Is there a gap in a chain of 3 species with biased exchange?

Each site of an infinite chain has the states |0⟩, |1⟩, |2⟩, and H = Σhᵢ, where hᵢ acts on 2 consecutive sites as P₁ + 2P₂ + P₃ + (1/2)P₄, with orthogonal projectors on
P₁: 2|01⟩ − 3|10⟩
P₂: 2|02⟩ − 3|20⟩
P₃: |12⟩ − 2|21⟩
P₄: the span of |11⟩, |22⟩
Bound Δ, the infimum of the positive spectrum over all finite defects and domain walls between zero-energy states.

All bounds are rounded outwards (lower ones down, upper ones up). The percentage after “at least” comes from the printed bounds, and is rounded down.

The moves conserve the counts N(1) and N(2). Up to period 3, the repeating pattern on which no term acts is 0.

Upper bounds. H maps a finite defect in such patterns only to other shapes and positions of it, and any positive level among these is at least Δ (z is the Bloch phase per step, tried at ±1). A search of hundreds of defects for low levels gave these examples:
- …000 2 000… only hops, in steps of 1. On it 13H = 26 − 12z − 12z⁻¹. At z = 1 this is 2/13.
- …000 1 000… only hops, in steps of 1. On it 13H = 13 − 6z − 6z⁻¹. At z = 1 this is 1/13.

On 3 sites, h₁+h₂ splits the strings on which it acts into connected classes:
001 010 100: [[4,−6,0], [−6,13,−6], [0,−6,9]]/13, eigenvalues 0, 7/13, 19/13
002 020 200: [[8,−12,0], [−12,26,−12], [0,−12,18]]/13, eigenvalues 0, 14/13, 38/13
011 101 110: [[21,−12,0], [−12,26,−12], [0,−12,31]]/26, characteristic polynomial (x − 1)(676x² − 1352x + 363), eigenvalues (26 − √313)/26, 1, (26 + √313)/26
012 021 102 120 201 210: [[33,−26,−30,0,0,0], [−26,92,0,0,−60,0], [−30,0,85,−60,0,0], [0,0,−60,103,0,−26], [0,−60,0,0,110,−30], [0,0,0,−26,−30,97]]/65, eigenvalues 0, 0.570, 0.747, 1.56, 2.42, …
022 202 220: [[29,−24,0], [−24,52,−24], [0,−24,49]]/26, characteristic polynomial 676x³ − 3380x² + 4325x − 1114, eigenvalues 0.343, 1.54, 3.12
111 (and 1 more with this spectrum): 1
112 121 211 (and 1 more with this spectrum): [[7,−4,0], [−4,10,−4], [0,−4,13]]/10, characteristic polynomial (x − 1)(100x² − 200x + 59), eigenvalues (10 − √41)/10, 1, (10 + √41)/10

Lower bounds. Let εₘ be the least nonzero level of m consecutive terms with open ends. Terms more than 1 apart commute, so their products are ≥ 0, and ‖h‖ ≤ 2. Squaring the block and adding its translates, as Knabe did, then gives Δ ≥ (mεₘ − 2)/(m − 1), which no length below makes positive. A semidefinite program also finds a γ for which H² − γH splits into positive m-term pieces and positive distant products, so Δ ≥ γ.
m | largest matrix | εₘ ≥ | in the class of | unknowns in the program | γ | seconds
2 | 6 | 0.3195 | 011 | 5 | 0.0769230 | 0.03
3 | 12 | 0.2351 | 0011 | – | not run | <0.01
4 | 30 | 0.1886 | 00011 | – | not run | 0.01
5 | 90 | 0.1601 | 000011 | – | not run | 0.03
6 | 210 | 0.1408 | 0000112 | – | not run | 0.1

A short certificate, checked exactly, is M = {h₁,h₂} + ΣᵢΣ_P aᵢ(P) g(P) Pᵢ ≥ 0, where h = Σg(P) P:
projector | g | a₁, a₂ | g − Σa
P₁ | 1 | 6/13, 6/13 | 1/13
P₂ | 2 | 1, 12/13 | 1/13
P₃ | 1 | 1/3, 23/39 | 1/13
P₄ | 1/2 | 1/7, 51/182 | 1/13
The anticommutators have total weight 1 at distance 1, as in H², and farther terms commute and have products ≥ 0. So the translates of M add up to at most H² − (1/13)H, and Δ ≥ 1/13. On each class of connected states on which a term acts, M is
001 010 100: [[24,−60,36], [−60,150,−90], [36,−90,54]]/169, eigenvalues 0 (×2), 228/169
002 020 200: [[96,−240,144], [−240,608,−372], [144,−372,234]]/169, eigenvalues 0, 0.0406, 5.51
011 101 110: [[2791,−2772,1008], [−2772,4200,−3612], [1008,−3612,5126]]/4732, eigenvalues 0.00168, 0.580, 1.98
012 021 102 120 201 210: [[971,−1534,−1494,1080,936,0], [−1534,5252,468,0,−4932,1080], [−1494,468,4410,−4248,0,936], [1080,0,−4248,4813,468,−2444], [936,−4932,0,468,6030,−3096], [0,1080,936,−2444,−3096,4294]]/2535, eigenvalues 0, 0.00124, 0.0360, 1.52, 3.56, …
022 202 220: eigenvalues 0.00570, 1.12, 6.63
111 (and 1 more with this spectrum): 37/52
112 121 211: eigenvalues 0.00168, 0.605, 1.85
122 212 221: eigenvalues 0.00503, 0.517, 1.93

The certificate meets the last defect's level, so Δ = 1/13 exactly. The level ε₆ exceeds Δ by at least 83%.